A lower bound worked in full for HBSiH⁻, (4e, 4o)

The model geometry is planar Cs, with these bond lengths in Å: B–Si 1.66; B–H1 1.14; Si–H2 1.25. Angles: H1–B–Si 147°, H2–Si–B 158°. Dihedral: H1–B–Si–H2 0°. H is the Coulomb Hamiltonian of 4 electrons in the 4 natural orbitals of a ¹A′ CASSCF/cc-pVDZ solution, with 9 inner orbitals (8 a′, 1 a″) kept full.

Orbitals (Cs labels; main atomic weights):
1 (a″): π(B–Si); Si 3p 60%, B 2p 39%
2 (a′): in-plane π(B–Si); Si 3p 52%, B 2p 34%
3 (a′): in-plane π*(B–Si); B 2p 44%, Si 3p 28%
4 (a″): π*(B–Si); B 2p 58%, Si 3p 38%

With E_pq = Σ_σ a†_pσ a_qσ, and leaving out the constant energy of the nuclei and inner orbitals, H = Σ h_pq E_pq + ½ Σ (pq|rs)(E_pq E_rs − δ_qr E_ps). The integrals below, rounded to whole millihartrees (mEh), define this finite model, whose lower bounds say nothing about the continuum. Those not related to them by permutation symmetry are zero.
h₁₁ = −934, h₂₂ = −983, h₃₃ = −826, h₄₄ = −740, h₁₄ = −40, h₂₃ = 33
(11|11) = 324, (22|22) = 340, (33|33) = 366, (44|44) = 336, (11|22) = 295, (11|33) = 294, (11|44) = 316, (22|33) = 341, (22|44) = 298, (33|44) = 312
(12|12) = 20, (13|13) = 13, (14|14) = 82, (23|23) = 102, (24|24) = 15, (34|34) = 25
(11|14) = 14, (11|23) = −12, (12|13) = 1, (12|34) = −20, (13|24) = −14, (14|22) = 14, (14|23) = −68, (14|33) = 23, (14|44) = 30, (22|23) = −11, (23|33) = −22, (23|44) = −24, (24|34) = −1

Enclose its lowest singlet energy E by a trial state and a certificate short enough to check.

Energy bounds are rounded outwards (lower ones down, upper ones up), and floors on eigenvalues and the certificate's constant are rounded down. Gaps come from the printed energies.

The determinant Φ with occupations |2200⟩ has E₀ = 2h₁₁ + 2h₂₂ + (11|11) + (22|22) + 4(11|22) − 2(12|12) = −2030. These orthogonal functions have its spin:
E₃₂²Φ/2, with coupling to Φ (23|23) = 102, lies −2h₂₂ + 2h₃₃ − (22|22) + (33|33) − 4(11|22) + 4(11|33) + 2(12|12) − 2(13|13) = 350 above it
E₃₂E₄₁Φ, with squared norm 4 and coupling to Φ −2(13|24) + 4(14|23) = −244
E₄₁²Φ/2, with coupling to Φ (14|14) = 82
E₃₁²E₄₂²Φ/4, with coupling to Φ 0
On Φ and these, H − E₀ has the lower triangle [0; 102, 350; −244, −232, 2202; 82, 0, −232, 422; 0, 82, −244, 102, 798]. The coefficients 1, −0.22, 0.07, −0.15, 0.06 give E ≤ −2030 − 57.5752/1.0941 ≤ −2082.62. Full CI, which is numerically exact, gives E ≤ −2087.414, so the correlation energy E₀ − E is 57.414 mEh.

On 4 electrons, H is a sum over pairs of K = (h + h′)/3 + v, where h and h′ act on the pair's two electrons and v is their repulsion. A singlet has on average 3 singlet and 3 triplet pairs. Each costs at least K's lowest eigenvalue for its spin (the D condition). The normalized pair 11 has 2×(−934)/3 + 324 = −298.7, and 12 has (−934 − 983)/3 + 295 ± 20. Here are K's blocks, as rounded lower triangles, each with a floor on its eigenvalues that was proved by exact elimination.
Singlet 11, 14, 22, 23, 33, 44: [−298.7; 0.9, −160.0; 20.0, 0, −315.3; 1.4, −34.0, 0, −160.0; 13.0, 0, 102.0, −15.6, −184.7; 82.0, 23.6, 15.0, −1.4, 25.0, −157.3] ≥ −374.1
Singlet 12, 13, 24, 34: [−324.0; 0, −279.7; 0.7, −88.0, −261.3; −82.0, 9.7, −14.0, −185.0] ≥ −362.4
Triplet 12, 13, 24, 34: [−364.0; −2.0, −305.7; −0.7, 48.0, −291.3; 54.0, −9.7, −12.0, −235.0] ≥ −383.8
Triplet 14, 23: [−324.0; −6.0, −364.0] ≥ −364.9
So E ≥ −3×374.1 − 3×383.8 = −2273.7, a gap of 324% of the correlation energy.

Holes give the Q condition. The full shell has the Fock elements F₁₁ = −934 + 324 + 2×295 − 20 + 2×294 − 13 + 2×316 − 82 = 1085, F₂₂ = −983 + 340 + 2×295 − 20 + 2×341 − 102 + 2×298 − 15 = 1088, F₃₃ = −826 + 366 + 2×294 − 13 + 2×341 − 102 + 2×312 − 25 = 1294, F₄₄ = −740 + 336 + 2×316 − 82 + 2×298 − 15 + 2×312 − 25 = 1326, F₁₄ = 78 and F₂₃ = −72, and the energy tr(h + F) = 1310. Its 4 holes have −F for h and the same repulsion, and form 3 singlet and 3 triplet pairs.
Singlet 11, 14, 22, 23, 33, 44: [−399.3; −17.0, −405.7; 20.0, 0, −385.3; 1.4, −34.0, 18.4, −351.0; 13.0, 0, 102.0, 2.8, −496.7; 82.0, 5.7, 15.0, −1.4, 25.0, −548.0] ≥ −590.5
Singlet 12, 13, 24, 34: [−409.3; 13.0, −486.0; −12.0, −88.0, −491.7; −82.0, −3.0, −1.0, −536.3] ≥ −579.2
Triplet 12, 13, 24, 34: [−449.3; 11.0, −512.0; 12.0, 48.0, −521.7; 54.0, 3.0, 1.0, −586.3] ≥ −605.2
Triplet 14, 23: [−569.7; −6.0, −555.0] ≥ −571.9
So E ≥ 1310 − 3×590.5 − 3×605.2 = −2277.1, a gap of 330%.

Subtracting squares first does better. Let γ_pq = ⟨E_pq⟩ and Γ_pq,rs = Σ_στ ⟨a†_pσ a†_qτ a_sτ a_rσ⟩ = Γ_qp,sr = Γ_rs,pq in a real state, so that ⟨H⟩ = Σ h_pq γ_pq + ½ Σ (pr|qs) Γ_pq,rs. ‖B‖² is ⟨B†B⟩ summed over any spin components, P†_pq = a†_p↑a†_q↓ + a†_q↑a†_p↓ (one term if p = q), and σ_pq = a†_p σ a_q with Pauli's matrices.
s₁ = ‖E₁₄ − 0.66E₂₃ − 0.32E₃₂ + 0.27E₄₁‖² = 0.0729γ₁₁ + 0.1024γ₂₂ + 0.4356γ₃₃ + γ₄₄ + 1.0729Γ₁₄,₄₁ + 0.538Γ₂₃,₃₂ + 0.54Γ₁₁,₄₄ − 0.9964Γ₁₂,₄₃ − 1.4928Γ₁₃,₄₂ + 0.4224Γ₂₂,₃₃
s₂ = ‖E₃₄ − 0.89E₂₁‖² = 0.7921γ₁₁ + γ₄₄ + 0.7921Γ₁₂,₂₁ + Γ₃₄,₄₃ − 1.78Γ₁₃,₂₄
s₃ = ‖P†₁₁ + 0.83P†₂₂ + 0.27P†₃₃ + 0.2P†₄₄‖² = 1.8018 − γ₁₁ − 0.6889γ₂₂ − 0.0729γ₃₃ − 0.04γ₄₄ + 0.5Γ₁₁,₁₁ + 0.34445Γ₂₂,₂₂ + 0.03645Γ₃₃,₃₃ + 0.02Γ₄₄,₄₄ + 0.83Γ₁₁,₂₂ + 0.27Γ₁₁,₃₃ + 0.2Γ₁₁,₄₄ + 0.2241Γ₂₂,₃₃ + 0.166Γ₂₂,₄₄ + 0.054Γ₃₃,₄₄
s₄ = ‖E₂₃ + 0.24E₃₂ − 0.18E₄₄ − 0.17E₄₁‖² = 0.0289γ₁₁ + 0.0576γ₂₂ + γ₃₃ + 0.0324γ₄₄ + 0.0612γ₁₄ + 0.0289Γ₁₄,₄₁ + 1.0576Γ₂₃,₃₂ + 0.0324Γ₄₄,₄₄ − 0.34Γ₁₂,₄₃ − 0.0816Γ₁₃,₄₂ + 0.0612Γ₁₄,₄₄ + 0.48Γ₂₂,₃₃ − 0.4464Γ₂₄,₃₄
s₅ = ‖σ₁₄ − 0.58σ₂₃ + 0.23σ₃₂ − 0.22σ₄₁‖² = 0.1452γ₁₁ + 0.1587γ₂₂ + 1.0092γ₃₃ + 3γ₄₄ − 2.0968Γ₁₄,₁₄ − 1.0484Γ₁₄,₄₁ − 0.7786Γ₂₃,₂₃ − 0.3893Γ₂₃,₃₂ + 1.32Γ₁₁,₄₄ − 1.4304Γ₁₂,₃₄ − 0.7152Γ₁₂,₄₃ + 2.5224Γ₁₃,₂₄ + 1.2612Γ₁₃,₄₂ + 0.8004Γ₂₂,₃₃
s₆ = ‖E₃₃ + 0.99E₂₂ − 0.98E₁₁ − 0.89E₄₄‖² = 0.9604γ₁₁ + 0.9801γ₂₂ + γ₃₃ + 0.7921γ₄₄ + 0.9604Γ₁₁,₁₁ − 1.9404Γ₁₂,₁₂ − 1.96Γ₁₃,₁₃ + 1.7444Γ₁₄,₁₄ + 0.9801Γ₂₂,₂₂ + 1.98Γ₂₃,₂₃ − 1.7622Γ₂₄,₂₄ + Γ₃₃,₃₃ − 1.78Γ₃₄,₃₄ + 0.7921Γ₄₄,₄₄
s₇ = ‖E₂₄ − 0.88E₁₃ + 0.09E₄₂‖² = 0.0081γ₂₂ + 0.7744γ₃₃ + γ₄₄ + 0.7744Γ₁₃,₃₁ + 1.0081Γ₂₄,₄₂ − 0.1584Γ₁₂,₃₄ − 1.76Γ₁₄,₃₂ + 0.18Γ₂₂,₄₄
s₈ = ‖P†₂₃ + 0.78P†₂₂‖² = 2.6084 − 1.6084γ₂₂ − γ₃₃ − 1.56γ₂₃ + 0.3042Γ₂₂,₂₂ + Γ₂₃,₂₃ + Γ₂₃,₃₂ + 1.56Γ₂₂,₂₃
s₉ = ‖P†₁₃ + 0.53P†₁₂‖² = 2.5618 − 1.2809γ₁₁ − 0.2809γ₂₂ − γ₃₃ − 1.06γ₂₃ + 0.2809Γ₁₂,₁₂ + 0.2809Γ₁₂,₂₁ + Γ₁₃,₁₃ + Γ₁₃,₃₁ + 1.06Γ₁₂,₁₃ + 1.06Γ₁₂,₃₁
s₁₀ = ‖E₁₃ + 0.88E₂₄ − 0.02E₄₂‖² = 0.0004γ₂₂ + γ₃₃ + 0.7744γ₄₄ + Γ₁₃,₃₁ + 0.7748Γ₂₄,₄₂ − 0.04Γ₁₂,₃₄ + 1.76Γ₁₄,₃₂ − 0.0352Γ₂₂,₄₄

In ⟨H⟩ − 100s₁ − 41.6s₂ − 21s₃ − 57s₄ − 14s₅ − 8s₆ − 22.9s₇ − 3.7s₈ − 3.4s₉ − 4s₁₀, these coefficients change:
constant: −1.8018×21 − 2.6084×3.7 − 2.5618×3.4 ≥ −56.2
γ₁₁: −934 − 0.0729×100 − 0.7921×41.6 + 21 − 0.0289×57 − 0.1452×14 − 0.9604×8 + 1.2809×3.4 ≈ −960.25
γ₂₂: −983 − 0.1024×100 + 0.6889×21 − 0.0576×57 − 0.1587×14 − 0.9801×8 − 0.0081×22.9 + 1.6084×3.7 + 0.2809×3.4 − 0.0004×4 ≈ −985.4
γ₃₃: −826 − 0.4356×100 + 0.0729×21 − 57 − 1.0092×14 − 8 − 0.7744×22.9 + 3.7 + 3.4 − 4 ≈ −961.79
γ₄₄: −740 − 100 − 41.6 + 0.04×21 − 0.0324×57 − 3×14 − 0.7921×8 − 22.9 − 0.7744×4 ≈ −956.94
γ₁₄: −80 − 0.0612×57 ≈ −83.49
γ₂₃: 66 + 1.56×3.7 + 1.06×3.4 ≈ 75.38
Γ₁₁,₁₁: 162 − 0.5×21 − 0.9604×8 ≈ 143.82
Γ₁₂,₁₂: 295 + 1.9404×8 − 0.2809×3.4 ≈ 309.57
Γ₁₂,₂₁: 20 − 0.7921×41.6 − 0.2809×3.4 ≈ −13.91
Γ₁₃,₁₃: 294 + 1.96×8 − 3.4 = 306.28
Γ₁₃,₃₁: 13 − 0.7744×22.9 − 3.4 − 4 ≈ −12.13
Γ₁₄,₁₄: 316 + 2.0968×14 − 1.7444×8 = 331.4
Γ₁₄,₄₁: 82 − 1.0729×100 − 0.0289×57 + 1.0484×14 ≈ −12.26
Γ₂₂,₂₂: 170 − 0.34445×21 − 0.9801×8 − 0.3042×3.7 ≈ 153.8
Γ₂₃,₂₃: 341 + 0.7786×14 − 1.98×8 − 3.7 ≈ 332.36
Γ₂₃,₃₂: 102 − 0.538×100 − 1.0576×57 + 0.3893×14 − 3.7 ≈ −10.33
Γ₂₄,₂₄: 298 + 1.7622×8 ≈ 312.1
Γ₂₄,₄₂: 15 − 1.0081×22.9 − 0.7748×4 ≈ −11.18
Γ₃₃,₃₃: 183 − 0.03645×21 − 8 ≈ 174.23
Γ₃₄,₃₄: 312 + 1.78×8 = 326.24
Γ₃₄,₄₃: 25 − 41.6 = −16.6
Γ₄₄,₄₄: 168 − 0.02×21 − 0.0324×57 − 0.7921×8 ≈ 159.4
Γ₁₁,₂₂: 20 − 0.83×21 = 2.57
Γ₁₁,₃₃: 13 − 0.27×21 = 7.33
Γ₁₁,₄₄: 82 − 0.54×100 − 0.2×21 − 1.32×14 = 5.32
Γ₁₂,₁₃: −24 − 1.06×3.4 ≈ −27.6
Γ₁₂,₃₁: 2 − 1.06×3.4 ≈ −1.6
Γ₁₂,₃₄: −28 + 1.4304×14 + 0.1584×22.9 + 0.04×4 ≈ −4.19
Γ₁₂,₄₃: −136 + 0.9964×100 + 0.34×57 + 0.7152×14 ≈ −6.97
Γ₁₃,₂₄: −40 + 1.78×41.6 − 2.5224×14 ≈ −1.27
Γ₁₃,₄₂: −136 + 1.4928×100 + 0.0816×57 − 1.2612×14 ≈ 0.27
Γ₁₄,₃₂: −28 + 1.76×22.9 − 1.76×4 ≈ 5.26
Γ₁₄,₄₄: 60 − 0.0612×57 ≈ 56.51
Γ₂₂,₂₃: −22 − 1.56×3.7 ≈ −27.77
Γ₂₂,₃₃: 102 − 0.4224×100 − 0.2241×21 − 0.48×57 − 0.8004×14 ≈ 16.49
Γ₂₂,₄₄: 15 − 0.166×21 − 0.18×22.9 + 0.0352×4 ≈ 7.53
Γ₂₄,₃₄: −48 + 0.4464×57 ≈ −22.56
Γ₃₃,₄₄: 25 − 0.054×21 ≈ 23.87
Sharing each, unrounded, among its equal moments gives new integrals, and a new K.
Singlet 11, 14, 22, 23, 33, 44: [−352.53; 0.12, −319.92; 2.57, 0, −349.33; 1.41, −17.37, −1.87, −327.04; 7.33, 0, 16.49, −13.35, −292.73; 5.32, 20.28, 7.53, −1.41, 23.87, −319.17] ≥ −354.25
Singlet 12, 13, 24, 34: [−352.89; −2.04, −346.53; 0.09, −0.50, −346.53; −5.58, 9.09, 0.29, −329.94] ≥ −354.18
Triplet 12, 13, 24, 34: [−325.08; −0.44, −322.27; −0.09, −0.77, −324.16; 1.39, −9.09, 2.29, −296.74] ≥ −325.20
Triplet 14, 23: [−295.40; −22.63, −306.37] ≥ −324.18
So E ≥ −56.2 − 3×354.25 − 3×325.20 = −2094.55, a gap of 12%, and with the short trial state −2094.55 ≤ E ≤ −2082.62.

What each square buys, with the weights optimized afresh each time:
square | E ≥ with those up to it | E ≥ with all but it
s₁ | −2166.2 | −2212.4
s₂ | −2148.4 | −2125.8
s₃ | −2129.2 | −2125.6
s₄ | −2120.4 | −2113.9
s₅ | −2115.6 | −2109.2
s₆ | −2107.7 | −2111.0
s₇ | −2099.1 | −2100.3
s₈ | −2095.5 | −2097.3
s₉ | −2093.8 | −2095.5
s₁₀ | −2093.6 | −2093.8

A semidefinite program over all squares of aa, a†a† and a†a (DQG) certifies −2090.01 (a gap of 4.5%, in 0.04 s). Adding T1 and T2′, the sums of two squares of cubic operators whose three-electron terms cancel, gives −2087.953 (a gap of 0.94%, in 0.1 s).